Weighted clusters for the spin-1/2 XXZ model on the stacked honeycomb lattice, J = (1, 0.4), Δ = −0.5

Spins 1/2 sit on the infinite stacked honeycomb lattice (identical layers directly above each other). Its 3D cell has two sites (A1, A2), and A2(−1,0,0) is A2 shifted by (−1,0,0) cells. Each cell's five bonds form two symmetry classes:
class 1, J₁ = 1: A1–A2, A1–A2(−1,0,0), A1–A2(0,−1,0) (in a layer, making sheets)
class 2, J₂ = 0.4: A1–A1(0,0,1), A2–A2(0,0,1) (between layers, making chains)
H = Σ J (SˣᵢSˣⱼ + SʸᵢSʸⱼ + Δ SᶻᵢSᶻⱼ) counts each bond once, with Δ = −0.5 and ħ = 1. Bound the ground-state energy per site, e.

Bounds are rounded outwards (lower ones down, upper ones up), and a tiny safety margin can shift even round values. Gaps and percentages come from the printed numbers.

Let t₁, t₂ be the means of ⟨SˣSˣ + SʸSʸ⟩ over each class and z₁, z₂ those of ⟨SᶻSᶻ⟩ over each class. Then e = 1.5 t₁ + 0.4 t₂ − 0.75 z₁ − 0.2 z₂. One bond splits by its total Sᶻ, with levels −0.375, 0.625, −0.125 in class 1; −0.15, 0.25, −0.05 in class 2. Term by term, e ≥ −(3/2) × 0.375 − 0.15 = −0.7125.

Any state bounds e from above. These repeat a unit along the given cell vectors, perhaps with commuting or disjoint gates on top, so that interval arithmetic can evaluate them on the infinite lattice.
optimized unit | repeated by | e ≤
four unentangled spins | (1,0,0) (0,1,0) (0,0,2) | −0.475 + 10⁻⁶
four spins with 10 commuting gates exp(−iθSᶻSᶻ), one a bond, in local axes | (1,0,0) (0,1,0) (0,0,2) | −0.4839
two 10-site clusters | (2,−1,−2) (1,0,2) (1,−2,0) | −0.4816
one 16-site cluster joined by four 4-site gates | (1,0,2) (1,0,−2) (1,−2,0) | −0.4845

For Anderson's cluster bound, spread one cell's total couplings, 3 for t₁, 0.8 for t₂, −1.5 for z₁ and −0.4 for z₂, over the matching terms in a cluster, to make an operator W. Averaged over its symmetry copies, ⟨W⟩ = 2e in the ground state, so e ≥ λ/2 for its lowest eigenvalue λ. The weights can be tuned, and other terms added with weights that cancel over equivalent places, since neither changes that average. These are six of 42 clusters tried with tuned weights, each the best trade-off of bound and simplicity in its size range, except V, picked as a weaker contrast:
I, A1 with four of its five neighbours: A1, A2(−1,0,0), A2(0,−1,0), A1(0,0,1), A1(0,0,−1)
II, a class-2 bond with five of its eight neighbours: A1, A1(0,0,1), A2(−1,0,0), A2(0,−1,0), A2(−1,0,1), A2(0,−1,1), A2
III, a class-1 hexagon with three of its 18 neighbours: A1, A2, A1(1,0,0), A2(1,−1,0), A1(1,−1,0), A2(0,−1,0), A2(1,−2,0), A1(1,−1,1), A1(1,−1,−1)
IV, a square with eight of its twelve neighbours: A1, A2, A2(0,0,1), A1(0,0,1), A1(1,0,0), A1(0,1,0), A2(−1,0,0), A2(0,−1,0), A1(1,0,1), A1(0,1,1), A2(−1,0,1), A2(0,−1,1)
V, a class-2 bond with its eight neighbours and two further sites: A1, A1(0,0,1), A1(0,0,−1), A1(0,0,2), A1(0,0,−2), A1(0,0,3), A2, A2(−1,0,0), A2(0,−1,0), A2(0,0,1), A2(−1,0,1), A2(0,−1,1)
VI, a square with ten of its twelve neighbours: A1, A2, A2(0,0,1), A1(0,0,1), A1(0,0,−1), A2(0,0,−1), A1(1,0,0), A1(0,1,0), A1(1,0,1), A1(0,1,1), A2(−1,0,0), A2(0,−1,0), A2(−1,0,1), A2(0,−1,1)

The table has certified lower bounds on e, with the number of free weights in brackets. The gap is from a row's best bound to the best trial state's energy, relative to that energy's magnitude, 0.4845.
cluster | sites | bonds by class | equal weights | tuned weights | added pair terms | added four-site terms | gap | seconds
I | 5 | 2+2 | −0.5362 | none free | none free | none free | 11% | <0.1
II | 7 | 5+3 | −0.5214 | −0.5171 (6) | −0.5154 (16) | −0.5153 (120) | 6.4% | 0.5
III | 9 | 7+2 | −0.5156 | −0.5097 (6) | −0.5068 (18) | −0.5067 (110) | 4.6% | 3
IV | 12 | 10+6 | −0.5099 | −0.5033 (4) | −0.5028 (10) | not run | 3.8% | 3
V | 12 | 6+8 | −0.5182 | −0.5090 (6) | −0.5061 (14) | −0.5059 (125) | 4.4% | 9
VI | 14 | 11+8 | −0.5112 | −0.5002 (12) | −0.4986 (38) | not run | 2.9% | 15
On VI, tuned weights close 41% of the gap from −0.5112 and added pair terms 6.0%.

Number the sites of IV from 1 to 12. Each row's terms share its weight evenly.
for | terms | equal weight | mean in a ground state of that W | tuned weight
t₁ | 1–2, 3–4 | 0.6 | −0.265 | 1.97
t₁ | 1–7, 1–8, 2–5, 2–6, 3–9, 3–10, 4–11, 4–12 | 2.4 | −0.304 | 1.03
t₂ | 1–4, 2–3 | 4/15 | −0.253 | 0.95
t₂ | 5–9, 6–10, 7–11, 8–12 | 8/15 | −0.291 | −0.15
z₁ | 1–2, 3–4 | −0.3 | −0.030 | −1.61
z₁ | 1–7, 1–8, 2–5, 2–6, 3–9, 3–10, 4–11, 4–12 | −1.2 | −0.057 | 0.11
z₂ | 1–4, 2–3 | −2/15 | −0.016 | −0.58
z₂ | 5–9, 6–10, 7–11, 8–12 | −4/15 | −0.048 | 0.18
Equal weights let t₁ be −0.304 on 1–7 but −0.265 on the equivalent 1–2. Tuning gives these two terms the weights 0.13 and 0.99, and both means become −0.285 in a mixture of the tuned W's lowest states. For total Sᶻ = 0, 1, 2, 3, 4, W's lowest levels are −1.0065, −0.9987, −0.9744, −0.9290, −0.8509, and no other sector goes below the least of them. With these rounded weights, interval Cholesky factorization proves W ≥ −1.0065, so e ≥ −0.5033.

That optimum still tells apart operators that the lattice makes equivalent. Added terms equalize the set below, the best of up to four tried, using one of the six further free weights.
added terms | mean beforehand | weight
Sᶻ₁Sᶻ₃, Sᶻ₂Sᶻ₄ | −0.021 | −0.17
Sᶻ₁Sᶻ₁₁, Sᶻ₁Sᶻ₁₂, Sᶻ₄Sᶻ₇, Sᶻ₄Sᶻ₈, Sᶻ₃Sᶻ₅, Sᶻ₃Sᶻ₆, Sᶻ₂Sᶻ₉, Sᶻ₂Sᶻ₁₀ | −0.012 | 0.17
The eight earlier weights are now 2.45, 0.55, 0.92, −0.12, −2.11, 0.61, −0.53, 0.13. With this rounding, W ≥ −1.0055, so e ≥ −0.5028, a gain of 0.0005.

The best lower bound is the table's entry for VI with added pair terms, whose certificate isn't printed. So −0.4986 ≤ e ≤ −0.4845, which is 0.0095 to 0.0236 below the unentangled state's −0.475. Quantum Monte Carlo on 864 sites at temperature 1/40 gives an uncertified −0.4865 ± 0.0002, 86% of the way from the lower bound to the upper.
uncertified mean | optimum of cluster VI | best trial state | difference × coefficient in e
t₁ | −0.2827 | −0.2693 | 0.0201
t₂ | −0.2595 | −0.2473 | 0.0049
z₁ | −0.0345 | −0.0233 | −0.0084
z₂ | −0.0166 | −0.0042 | −0.0025
The last column adds up to 0.0141, which is cluster VI's gap.

Retuning cluster IV, without added terms, at other values of Δ gives these bounds, beside its uncertified means:
Δ | e ≥ | t₁ | t₂ | z₁ | z₂
−1.1 | −0.5226 | 0.00 | 0.00 | 0.25 | 0.25
−0.9 | −0.4797 | −0.28 | −0.27 | −0.03 | −0.02
−0.7 | −0.4905 | −0.28 | −0.27 | −0.03 | −0.03
−0.3 | −0.5180 | −0.29 | −0.27 | −0.04 | −0.04
−0.1 | −0.5347 | −0.29 | −0.27 | −0.05 | −0.04
0.3 | −0.5758 | −0.29 | −0.26 | −0.07 | −0.05
Used as a trial state at another Δ, the original ground state has energy e + (1.5 z₁ + 0.4 z₂)(Δ + 0.5), which can't be below that row's bound. Since e ≤ −0.4845, Δ = 0.3 gives 1.5 z₁ + 0.4 z₂ ≥ (−0.5758 + 0.4845)/0.8 ≥ −0.115 and Δ = −0.9 gives 1.5 z₁ + 0.4 z₂ ≤ (−0.4797 + 0.4845)/(−0.4) ≤ −0.012.